A rotor, row by row in Fourier space

(a) A particle on a ring has H = (p − 1/4)² + V on 2π-periodic functions, with p = −i d/dθ and V = −cos θ + (1/2) cos 2θ. Enclose its lowest energy E₀.
(b) As in (a), with H = (p − 1/2)² + V.

Bounds are rounded outwards (lower ones down, upper ones up). Gaps and percentages come from the rounded numbers as printed.

(a) On e^(inθ), H has the diagonal dₙ = (n − 1/4)², with −1/2 at distance 1 and 1/4 at distance 2. For weights wₙ > 0, 2|ab| ≤ ta² + b²/t with t = wₘ/wₙ on each link shows that H ≥ E if (dₙ − E)wₙ ≥ Σ|Hₙₘ|wₘ, summed over m ≠ n, in every row. Start from w = 1 and raise the weights to the least integers that work.

For E = −3/5 the weights are 3, 8, 6, 2 at n = −1, …, 2:
  n = −1: (173/80)·3 = 519/80 ≥ (1/2)(1 + 8) + (1/4)(1 + 6) = 25/4
  n = 0: (53/80)·8 = 53/10 ≥ (1/2)(3 + 6) + (1/4)(1 + 2) = 21/4
  n = 1: (93/80)·6 = 279/40 ≥ (1/2)(8 + 2) + (1/4)(3 + 1) = 6
  n = 2: (293/80)·2 = 293/40 ≥ (1/2)(6 + 1) + (1/4)(8 + 1) = 23/4
Further out w = 1, the left side is at least 453/80 and the right at most 17/4. So E₀ ≥ −3/5 = −0.6.

For E = −1/2 the weights are 5, 22, 64, 42, 11, 3 at n = −2, …, 3:
  n = −2: (89/16)·5 = 445/16 ≥ (1/2)(1 + 22) + (1/4)(1 + 64) = 111/4
  n = −1: (33/16)·22 = 363/8 ≥ (1/2)(5 + 64) + (1/4)(1 + 42) = 181/4
  n = 0: (9/16)·64 = 36 ≥ (1/2)(22 + 42) + (1/4)(5 + 11) = 36
  n = 1: (17/16)·42 = 357/8 ≥ (1/2)(64 + 11) + (1/4)(22 + 3) = 175/4
  n = 2: (57/16)·11 = 627/16 ≥ (1/2)(42 + 3) + (1/4)(64 + 1) = 155/4
  n = 3: (129/16)·3 = 387/16 ≥ (1/2)(11 + 1) + (1/4)(42 + 1) = 67/4
Further out w = 1, the left side is at least 177/16 and the right at most 35/4. So E₀ ≥ −1/2 = −0.5.

The amplitudes −1, 4, 21, 11 from n = −2 give E₀ ≤ [81/16 + 25 + 441/16 + 1089/16 − (−4 + 84 + 231) + (1/2)(−21 + 44)]/(1 + 16 + 441 + 121) = −927/3088 < −0.300.

So −0.500 ≤ E₀ ≤ −0.300, a gap of 45% of the zero-point energy (0.446). Numerically (uncertified) E₀ ≈ −0.3036. On the same scale the lower bounds −0.600 and −0.500 miss it by 66% and 44%, and the upper by 0.81%. Weights ignore the links' signs, and so can't pass about −0.490, the numerical level with every link made negative.

(b) On e^(inθ), H has the diagonal dₙ = (n − 1/2)², with −1/2 at distance 1 and 1/4 at distance 2.

For E = −7/12 the weights are 2, 6, 6, 2 at n = −1, …, 2, and by symmetry half the rows suffice:
  n = 1: (5/6)·6 = 5 ≥ (1/2)(6 + 2) + (1/4)(2 + 1) = 19/4
  n = 2: (17/6)·2 = 17/3 ≥ (1/2)(6 + 1) + (1/4)(6 + 1) = 21/4
Further out w = 1, the left side is at least 41/6 and the right at most 13/4. So E₀ ≥ −7/12 > −0.584.

For E = −49/100 the weights are 2, 9, 31, 31, 9, 2 at n = −2, …, 3, and by symmetry half the rows suffice:
  n = 1: (37/50)·31 = 1147/50 ≥ (1/2)(31 + 9) + (1/4)(9 + 2) = 91/4
  n = 2: (137/50)·9 = 1233/50 ≥ (1/2)(31 + 2) + (1/4)(31 + 1) = 49/2
  n = 3: (337/50)·2 = 337/25 ≥ (1/2)(9 + 1) + (1/4)(31 + 1) = 13
Further out w = 1, the left side is at least 637/50 and the right at most 4. So E₀ ≥ −49/100 = −0.49.

The amplitudes −1, 2, 19, 19, 2, −1 from n = −2 give E₀ ≤ [25/4 + 9 + 361/4 + 361/4 + 9 + 25/4 − (−2 + 38 + 361 + 38 − 2) + (1/2)(−19 + 38 + 38 − 19)]/(1 + 4 + 361 + 361 + 4 + 1) = −203/732 < −0.277.

So −0.490 ≤ E₀ ≤ −0.277, a gap of 45% of the zero-point energy (0.469). Numerically (uncertified) E₀ ≈ −0.2811. On the same scale the lower bounds −0.584 and −0.490 miss it by 65% and 45%, and the upper by 0.87%. Weights ignore the links' signs, and so can't pass about −0.480, the numerical level with every link made negative.